Delsarte–Yudin and Cohn–Woo three-point bounds for 27 particles on the sphere S⁴ with the inverse-cube repulsion 1/r³

N = 27 classical particles lie on the unit sphere in ℝ⁵, and r is the chord between two. The energy E sums 1/r³ over all 351 pairs, and E₀ is its minimum.

Bounds are rounded outwards (lower ones down, upper ones up). The percentages that pairs and triples leave or close come from the printed bounds, and shares of the slack are rounded so that they add up.

With t = x·y = 1 − r²/2, a pair has f(t) = 1/(2 − 2t)^(3/2). The zonal polynomials of S⁴ are P₁ = t, P₂ = (5t² − 1)/4, P₃ = (7t³ − 3t)/4, P₄ = (21t⁴ − 14t² + 1)/8, P₅ = (33t⁵ − 30t³ + 5t)/8, … By the addition theorem, each structure factor S_k = 1 + (2/27) Σ_pairs P_k(t) is a sum of squares. For h = Σ c_k P_k,
E = 364.5 c₀ − 13.5 h(1) + Σ_pairs (f − h) + 13.5 Σ_(k≥1) c_k S_k,
so E₀ ≥ 364.5 c₀ − 13.5 h(1) if h ≤ f and c₁, c₂, … ≥ 0.

Where should h touch f? The uniform moments are ⟨t^j⟩ = 0, 1/5, 0, 3/35, 0, … If S₁ to S_m vanished, a particle's 26 partners would have Σ t^j = 27⟨t^j⟩ − 1 = −1, 22/5, −1, 46/35, −1, … up to j = m. Rule m, the Gauss or Radau quadrature for these sums, puts w partners at each root t of a polynomial. As f's derivatives are nonnegative, its Hermite interpolant there is an h ≤ f. Each has c_k ≥ 0, and proves E₀ ≥ 13.5 Σ w f. The last column is the rule's own 1 + Σ w P_(m+1)(t), which no real configuration can make negative. All entries are calculated from the unrounded t and w.
m | polynomial | t (w) | f(t) | lower bound | S_(m+1)
1 | 26t + 1 | −1/26 (26) | 0.3341 | 117.2 | −5.5
2 | (t + 1)(125t − 17) | −1 (3.99), 0.136 (22.01) | 0.1250, 0.4402 | 137.5 | −5.1
3 | 105t² + 20t − 17 | −0.509 (11.21), 0.318 (14.79) | 0.1908, 0.6281 | 154.24 | −1.1
4 | (t + 1)(119t² + 6t − 17) | −1 (0.79), −0.404 (12.05), 0.354 (13.16) | 0.1250, 0.2125, 0.6803 | 156.79 | 0.64
At m = 5, 49t³ + 70t² − t − 10 has a root outside (−1, 1). Rule 4 has S₆ = 3.9, S₇ = −0.19, S₈ = 0.49, S₉ = 0.41, S₁₀ = 2.1. Imposing S_k ≥ 0 up to k = 18 gives 156.83.

For an explicit h of degree 4, round the nodes to −1, −0.4, −0.4, 0.35, 0.35 (doubled where h is tangent). Calculated unrounded and shown to 5 decimals, f's divided differences are
order 0: 0.125, 0.21343, 0.21343, 0.67466, 0.67466
order 1: 0.14739, 0.22868, 0.61497, 1.55691
order 2: 0.13548, 0.51505, 1.25592
order 3: 0.28116, 0.98782
order 4: 0.52345
h = 0.125 + 0.14739(t + 1) + 0.13548(t + 1)(t + 0.4) + 0.28116(t + 1)(t + 0.4)² + 0.52345(t + 1)(t + 0.4)²(t − 0.35)
= 0.34226 + 0.51485t + 0.81431t² + 1.04017t³ + 0.52345t⁴
= 0.54999 + 0.96064 P₁ + 0.93063 P₂ + 0.59438 P₃ + 0.19941 P₄.
Here f − h = (t + 1)(t + 0.4)²(t − 0.35)² f⁽⁵⁾(ξ)/120 ≥ 0, h(1) = 3.235 and E₀ ≥ 156.7.

Could real particles follow rule 4? Call its shells A, B, C. The polynomials ℓ_a = Σ ℓ_ak P_k that are 1 on shell a and 0 on the others are 0.0708 + 0.0625 P₁ + 0.9917 P₂, 0.3402 − 1.4316 P₁ − 1.7718 P₂, 0.589 + 1.3691 P₁ + 0.7801 P₂. Sums of their products would be uniform averages, so a pair in shell c, at t, would carry 27 Σ ℓ_ak ℓ_bk P_k(t)/n_k − ℓ_a(1)δ_bc − ℓ_b(1)δ_ac triangles with the other sides a and b, where n_k = 1, 5, 14 counts harmonics. The table uses the unrounded t and ℓ, and takes each triangle on one of its sides.
ab on c | Gram determinant | count
AA on A | −4 | −0.239
AB on A | −1.971 | 0.608
AC on A | −0.418 | −0.582
BB on A | −0.653 | −1.889
BC on A | −0.003 | 13.328
CC on A | −0.5 | 0.418
BB on B | 0.378 | 4.101
BC on B | 0.664 | 7.07
CC on B | 0.486 | 5.223
CC on C | 0.713 | 7.359
The count is negative for AA on A, AC on A and BB on A. The count is positive, although a negative determinant forbids the triangle, for AB on A, BC on A and CC on A.

For three distinct particles x, y, z let u = x·y, v = x·z, p = y·z − uv and q = (1 − u²)(1 − v²). The zonal polynomials of the azimuths about x become Q₀ = 1, Q₁ = p, Q₂ = (4p² − q)/3, Q₃ = 2p³ − pq, Q₄ = (16p⁴ − 12p²q + q²)/5, Q₅ = (16p⁵ − 16p³q + 3pq²)/3, … Averaged over triples, M_k[i, j] = 25⟨u^i v^j Q_k⟩ + ⟨u^(i+j) (1 − u²)^k⟩ is positive semidefinite, by the same addition theorem, and the Gram determinant requires q ≥ p². A semidefinite program adds this up to total degree D, and interval arithmetic verifies its bound.
D | moments | nearest shells t (w) with w > 0.06, uncertified | lower bound | seconds
8 | 40 | −1 (0.4), −0.91 (0.7), −0.39 (11.9), 0.29 (0.8), 0.36 (12.2) | 156.98 | 0.2
10 | 66 | …, −0.81 (0.5), −0.43 (7.2), −0.31 (4.8), 0.36 (12.8), 0.53 (0.1) | 157.20 | 0.8
12 | 101 | …, −0.71 (0.7), −0.44 (5.4), −0.33 (6.2), 0.08 (0.4), 0.36 (12.5) | 157.28 | 0.8
14 | 146 | …, −0.66 (1.1), −0.38 (10.2), −0.24 (1), 0.18 (0.9), 0.37 (12.1) | 157.33 | 5.8
16 | 203 | …, −0.43 (6), −0.31 (4.8), 0.02 (1.2), 0.35 (7.1), 0.39 (5.1) | 157.506 | 20

The best of 1000 numerical descents has, numerically, 15 kinds of site, with t from −0.999 to 0.507. Its verified energy gives 157.506 ≤ E₀ ≤ 158.344. Pairs alone leave 0.96% of the upper bound. Triples close 9.9% of that at D = 8, 24.4% at D = 10, 29.7% at D = 12, 33.0% at D = 14 and 44.6% at D = 16, leaving 0.53%.

At D = 12 the gain over pairs (uncertified) falls to 30% without M₁, 54% without M₂ and 26% without M₃. It stays above 95% without any one of q ≥ p², M₀, M₄ and M₅. These tests don't cover the other constraints. At D = 16, S₁ to S₈ are 0, 0.0015, 0, 0.068, 0.84, 3.2, 0.32, 0.61 in the relaxed optimum (where 0 means under 10⁻⁴) and 2.5×10⁻⁶, 0.0068, 0.0030, 0.10, 1.0, 2.8, 0.46, 0.64 in the trial. On the trial, the certificate's slack comes from penalized triangles (46%), M₂ (18%), M₇ (9%), M₁ (9%), M₃ (8%), M₄ (6%) and smaller terms (4%). No pair's slack can exceed the gap, so interval bounds on it show that a ground state has every r ≥ 0.47.